Exactly solvable pieces for the mixed-spin (1/2, 1) Heisenberg model on a partly bond-decorated rutile net, J = (1/3, 3/4, 1)

Spins 1/2 (A sites) and 1 (B and C sites) sit on the infinite rutile net with an extra site on each bond of one kind. Its 3D cell has ten sites (A1, A2, B1 to B4, C1 to C4), and C2(−1,1,0) is C2 shifted by (−1,1,0) cells. Each cell's 16 bonds form three symmetry classes:
class 1, J₁ = 1/3: A1–C3, A1–C4, A2–C1, A2–C2 (making three-site paths)
class 2, J₂ = 3/4: B1–C1, B2–C2(−1,1,0), B3–C4(1,0,0), B4–C3(0,−1,0) (making dimers)
class 3, J₃ = 1: A1–B1, A1–B1(0,0,−1), A1–B2, A1–B2(0,0,−1), A2–B3, A2–B3(0,0,1), A2–B4, A2–B4(0,0,1) (original bonds, making one-dimensional strands)
H = Σ J Sᵢ·Sⱼ counts each bond once, with ħ = 1. Bound the ground-state energy per site, e.

Decimal bounds are rounded outwards (lower ones down, upper ones up). Gaps and percentages come from the printed numbers.

Let cₖ be the mean of ⟨S·S⟩ over class k. The classes have 2/5, 2/5 and 4/5 bonds per site, so e = (2/15)c₁ + (3/10)c₂ + (4/5)c₃. An operator inequality on a small piece, averaged over its symmetry copies, constrains c₁, c₂ and c₃ in any state. Minimizing e under such constraints gives a lower bound. A piece's sites are numbered as listed, and a sum of spins shares its letter with its quantum number.

Single bonds allow −1 ≤ c₁, c₃ ≤ 1/2 for spins 1/2 and 1 and −2 ≤ c₂ ≤ 1 for spins 1 and 1, so e ≥ −23/15, with the optimum c = (−1, −2, −1).

Stars.
(a) On the two-arm star {C1, A2, B1}, K = S₂+S₃ and T = S₁+K give S₁·K = (1/2)T(T+1) − (1/2)K(K+1) − 1, with minimum −5/2 at (K, T) = (3/2, 1/2) (next −1 at (1/2, 1/2) and (3/2, 3/2), then 1/2 at (1/2, 3/2)). Its bonds 1–2 (class 1) and 1–3 (class 2) give c₁ + c₂ ≥ −5/2, which the last optimum's −3 violates.
(b) On the three-arm star {B1, A1, A1(0,0,1), C1}, K = S₂+S₃+S₄ and T = S₁+K give S₁·K = (1/2)T(T+1) − (1/2)K(K+1) − 1, with minimum −3 at (K, T) = (2, 1) (next −2 at (1, 0), then −1 at (1, 1) and (2, 2)). Its bonds 1–4 (class 2) and 1–2, 1–3 (class 3) give c₂ + 2c₃ ≥ −3, which the last optimum's −4 violates.
(c) On the six-arm star {A1, B1, B2, C3, C4, B1(0,0,−1), B2(0,0,−1)}, K = S₂+…+S₇ and T = S₁+K give S₁·K = (1/2)T(T+1) − (1/2)K(K+1) − 3/8, with minimum −7/2 at (K, T) = (6, 11/2) (next −3 at (5, 9/2), then −5/2 at (4, 7/2)). Its bonds 1–4, 1–5 (class 1) and 1–2, 1–3, 1–6, 1–7 (class 3) give 2c₁ + 4c₃ ≥ −7/2, which the last optimum's −6 violates.
By (a), (b) and (c), e = (1/60)(c₁ + c₂) + (17/60)(c₂ + 2c₃) + (7/120)(2c₁ + 4c₃) ≥ −1/24 − 17/20 − 49/240 = −263/240, now at c = (−5/8, −15/8, −9/16).

Complete multipartite pieces.
(d) On the square {A1, A1(0,0,1), B1, B2} (opposite corners first), K = S₁+S₂, L = S₃+S₄ and T = K+L give K·L = (1/2)T(T+1) − (1/2)L(L+1) − (1/2)K(K+1), with minimum −3 at (K, L, T) = (1, 2, 1) (next −2 at (1, 1, 0)). Its four bonds of class 3 give 4c₃ ≥ −3, which the last optimum's −9/4 satisfies.
They gain nothing, as c = (−5/8, −15/8, −9/16) still satisfies the one inequality kept for these pieces.

Trial states give upper bounds.
Put A2, B1, B2, C3 and C4 down and A1, B3, B4, C1 and C2 up in every cell. Then 4 of 4, 4 of 4 and 8 of 8 bonds are antiparallel, so c = (−1/2, −1, −1/2) and e ≤ −23/30 < −0.7666.
On each antiparallel bond of class 2 or 3, with i up and j down, now apply exp(−2iθ SˣᵢSʸⱼ), and write s = sin θ, u = cos θ. These gates commute, and a partner of spin S shortens a site's mean spin by u^(2S). Summing 2S over a site's partners gives m = 8 (A1, A2), 4 (B1, B2, B3, B4) and 2 (C1, C2, C3, C4). With g = uᵐ⁻¹, a gated bond's ⟨S·S⟩ is multiplied by gᵢgⱼ + s(gᵢ + gⱼ), and any other's by u^(2S) for each partner that its ends don't share:
  c₁ = −(1/2)u¹⁰
  c₂ = −u⁴ − su − su³
  c₃ = −(1/2)u¹⁰ − (1/2)su³ − (1/2)su⁷
At s = 0.21, c ≈ (−0.39905, −1.31532, −0.58685) and e ≤ −0.9172.

Each row keeps the pieces above it, except in the last column. Gaps run from the exact fractions above to the −0.9172 of the gated state, relative to its magnitude.
pieces added | inequalities kept for these pieces (the strongest for each left side) | e ≥ | gap | e ≥ from these and single bonds
single bonds | 6 | −1.5334 | 67% | −1.5334
stars | 9 | −1.0959 | 19% | −1.0959
complete multipartite pieces | 1 | −1.0959 | 19% | −1.3334
The last column also rests on:
  for complete multipartite pieces, e = (2/15)c₁ + (3/10)c₂ + (1/5)(4c₃) ≥ −2/15 − 3/5 − 3/5 = −4/3
Of the inequalities kept in all rows together, six aren't printed above, as no bound in the table needs them.

So −1.0959 ≤ e ≤ −0.9172. The gated state leaves slack 0.7856 in (a), 0.5110 in (b) and 0.3545 in (c). Multiplied by 1/60, 17/60 and 7/120, that is 7%, 81% and 12% of the gap of 0.1787. With e ≤ −0.9172, the inequalities above force c₁ ≥ −0.941; c₂ ≤ −0.946; −0.750 ≤ c₃ ≤ −0.313.

Varying J₂ alone also uses:
  4c₃ ≥ −5/2, from equal weights on the four-arm star {A1, B1, B2, B1(0,0,−1), B2(0,0,−1)}
The bound is then a broken line:
J₂ | optimal c | e ≥
0 to 2/3 | (−1/2, −7/4, −5/8) | −17/30 − (7/10)J₂
2/3 to 4/3 | (−5/8, −15/8, −9/16) | −8/15 − (3/4)J₂
4/3 to 2 | (−1/2, −2, −1/2) | −7/15 − (4/5)J₂